Contact forces on a line: energy bounds for AAAABC with masses 2 : 6 : 1

Particles on a continuous line, at zero total momentum, have H = Σpᵢ²/2mᵢ − Σgᵢⱼ δ(xᵢ − xⱼ), with ħ = 1, masses m_A = 2, m_B = 6 and m_C = 1, and couplings g_AA = 3, g_AB = 4, g_AC = 1 and g_BC = 2. Like particles are bosons. Bound the bottom E of the spectrum of AAAABC, and test its stability.

Bounds given as decimals are rounded outwards (lower ones down, upper ones up), and decimal values of ε down. Percentages come from the printed numbers.

Pairs. If the kinetic energy is shared out as Σaᵢⱼpᵢⱼ², with pᵢⱼ conjugate to xᵢ − xⱼ, each attractive pair contributes at least −g²/4a. With μ the reduced mass, the naive a = 1/(10μ) drops the pairs' overall motion, and Hall and Post's a = (mᵢ + mⱼ)/(2μΣm) does not. Their optimized version also mixes spectators' momenta into each pᵢⱼ (particles are numbered alphabetically). Percentages are gaps to the best upper bound, relative to its size.
The attractive pairs AA, AB, AC and BC get a = (1/10, 1/15, 3/20, 7/60) and E ≥ 6 × (−45/2) + 4 × (−60) + 4 × (−5/3) − 60/7 = −8195/21 (150%), or a = (2/15, 8/45, 3/20, 49/180) and E ≥ 6 × (−135/8) + 4 × (−45/2) + 4 × (−5/3) − 180/49 ≥ −201.6 (29%). With p₁₂ = (p₁ − p₂)/2, p₁₅ = (p₁ − p₅)/2 − (5/22)(p₂ + p₃ + p₄ + p₆), p₁₆ = (p₁ − p₆)/2 + (25/66)(p₂ + p₃ + p₄ + p₅) and p₅₆ = (p₅ − p₆)/2 + (55/122)(p₁ + p₂ + p₃ + p₄), the shares can be a = (0.1555, 0.1754, 0.1152, 0.1751), rounded down, and E ≥ −192.5 (24%).

Orderings. Cut space into the orderings of the particles, and split each contact's g into shares y and y′ for the two orderings that meet there. In one ordering, give the particles numbers u that step up by y from left to right. Completing the squares |∂ᵢΨ + 2mᵢuᵢΨ|², with Σmu shifted to 0, absorbs those shares and leaves the energy ε = −2[Σmu² − (Σmu)²/Σm], so E ≥ min ε. One choice is y = g/2. Another is Barta's, 2mᵢuᵢ = −∂ᵢ ln ψ for ψ = exp(−Σκᵢⱼ|xᵢ − xⱼ|) with κ = μg, and then ε is ψ's local energy. Mirror images are counted together.
Here κ = 3 (AA), 6 (AB), 2/3 (AC) and 12/7 (BC).
ordering | ε for y = g/2 | 2mu from ψ | its ε
AAAABC | −954/5 | −47/3, −29/3, −11/3, 7/3, 156/7, 92/21 | −983/7
AAAACB | −2158/15 | −47/3, −29/3, −11/3, 7/3, 20/21, 180/7 | −145
AAABAC | −2482/15 | −47/3, −29/3, −11/3, 72/7, 43/3, 92/21 | −1105/7
AAABCA | −2062/15 | −47/3, −29/3, −11/3, 72/7, 64/21, 47/3 | −3421/21
AAACAB | −2098/15 | −47/3, −29/3, −11/3, −8/21, 11/3, 180/7 | −3079/21
AAACBA | −114 | −47/3, −29/3, −11/3, −8/21, 96/7, 47/3 | −3469/21
AABAAC | −2398/15 | −47/3, −29/3, −12/7, 25/3, 43/3, 92/21 | −1143/7
AABACA | −646/5 | −47/3, −29/3, −12/7, 25/3, 64/21, 47/3 | −505/3
AABCAA | −1678/15 | −47/3, −29/3, −12/7, 12/7, 29/3, 47/3 | −10783/63
AACAAB | −746/5 | −47/3, −29/3, −12/7, −7/3, 11/3, 180/7 | −9199/63
AACABA | −362/3 | −47/3, −29/3, −12/7, −7/3, 96/7, 47/3 | −10369/63
ABAAAC | −174 | −47/3, −96/7, 7/3, 25/3, 43/3, 92/21 | −1097/7
ABAACA | −422/3 | −47/3, −96/7, 7/3, 25/3, 64/21, 47/3 | −3397/21
ACAAAB | −2578/15 | −47/3, −64/21, −25/3, −7/3, 11/3, 180/7 | −3007/21
BAAAAC | −3118/15 | −180/7, −11/3, 7/3, 25/3, 43/3, 92/21 | −967/7
Halving is limited by BAAAAC, where u = (0, 2, 7/2, 5, 13/2, 7) and E ≥ −2[216 − 41²/15] = −3118/15 (33%). Barta's choice is limited by AABCAA, and gives E ≥ −10783/63 (9.8%).

Best shares. Maximizing min ε, with y + y′ ≥ g at each contact, is a convex problem, whose solution is rounded here. The last column compares its multipliers with the orderings' probabilities in the best one-term trial state, each rounded so that they add up to 1.
ordering | y | ε | probability
AAAABC | 1.5, 1.5, 1.5, 1.545, 0.394 | −156.1 | 0.101 / 0.109
AAAACB | 1.5, 1.5, 1.5, 0.152, 1.606 | −156.1 | 0.018 / 0.019
AAABAC | 1.5, 1.5, 1.858, 2.455, −1.03 | −156.1 | 0.160 / 0.160
AAABCA | 1.5, 1.5, 1.801, 0.735, 2.03 | −156.0 | 0.051 / 0.050
AAACAB | 1.5, 1.5, 0.826, 0.848, 1.583 | −156.0 | 0.017 / 0.018
AAACBA | 1.5, 1.5, 0.823, 1.265, 2.417 | −156.1 | 0.032 / 0.032
AABAAC | 1.5, 2.167, 2.142, 1.5, −1.11 | −156.1 | 0.176 / 0.172
AABACA | 1.5, 2.133, 2.199, −0.429, 2.11 | −156.1 | 0.056 / 0.054
AABCAA | 1.5, 2.098, 1, 1.429, 1.5 | −156.1 | 0.042 / 0.041
AACAAB | 1.5, 1.512, 0.174, 1.5, 1.562 | −156.1 | 0.018 / 0.019
AACABA | 1.5, 1.489, 0.177, 1.902, 2.438 | −156.1 | 0.035 / 0.034
ABAAAC | 2.474, 1.833, 1.5, 1.5, −1.165 | −156.0 | 0.146 / 0.143
ABAACA | 2.457, 1.867, 1.5, −0.489, 2.165 | −156.1 | 0.046 / 0.045
ACAAAB | 2.203, −0.512, 1.5, 1.5, 1.543 | −156.0 | 0.025 / 0.025
BAAAAC | 1.526, 1.5, 1.5, 1.5, −1.203 | −156.1 | 0.077 / 0.079
So E ≥ −156.1, and with six decimals in y, E ≥ −156.02 (0.096%, 0.1 s).

Upper bounds. The state exp(−Σ c × gap between neighbours) is continuous if each rate c depends only on the two groups that the gap separates, and an ordering then has weight Π1/c, as does its mirror image.
Barta's ψ has c = 47/3 (A|AAABC), 180/7 (B|AAAAC), 92/21 (C|AAAAB), 76/3 (AA|AABC), 617/21 (AB|AAAC), 131/7 (AC|AAAB), 80/3 (BC|AAAA), 29 (AAA|ABC) and 568/21 (AAB|AAC), and the weighted mean of its ε gives E ≤ −155.6. Rates (15, 27, 4.7, 25, 30, 19, 28, 29, 27) give −155.64, and a sum of six such terms gives −155.87 (10 s).

Result. The same method bounds the fragments, whose energies are the break-up thresholds. For the whole cluster, −156.02 ≤ E ≤ −155.87. The thresholds obey E(AAAAB) ≥ −143.74, E(AAABC) ≥ −88.08, E(AAAB) + E(AC) ≥ −79.71 and E(AAAAC) ≥ −50.10, and the rest are no lower than the last, so AAAABC is stable by at least 12.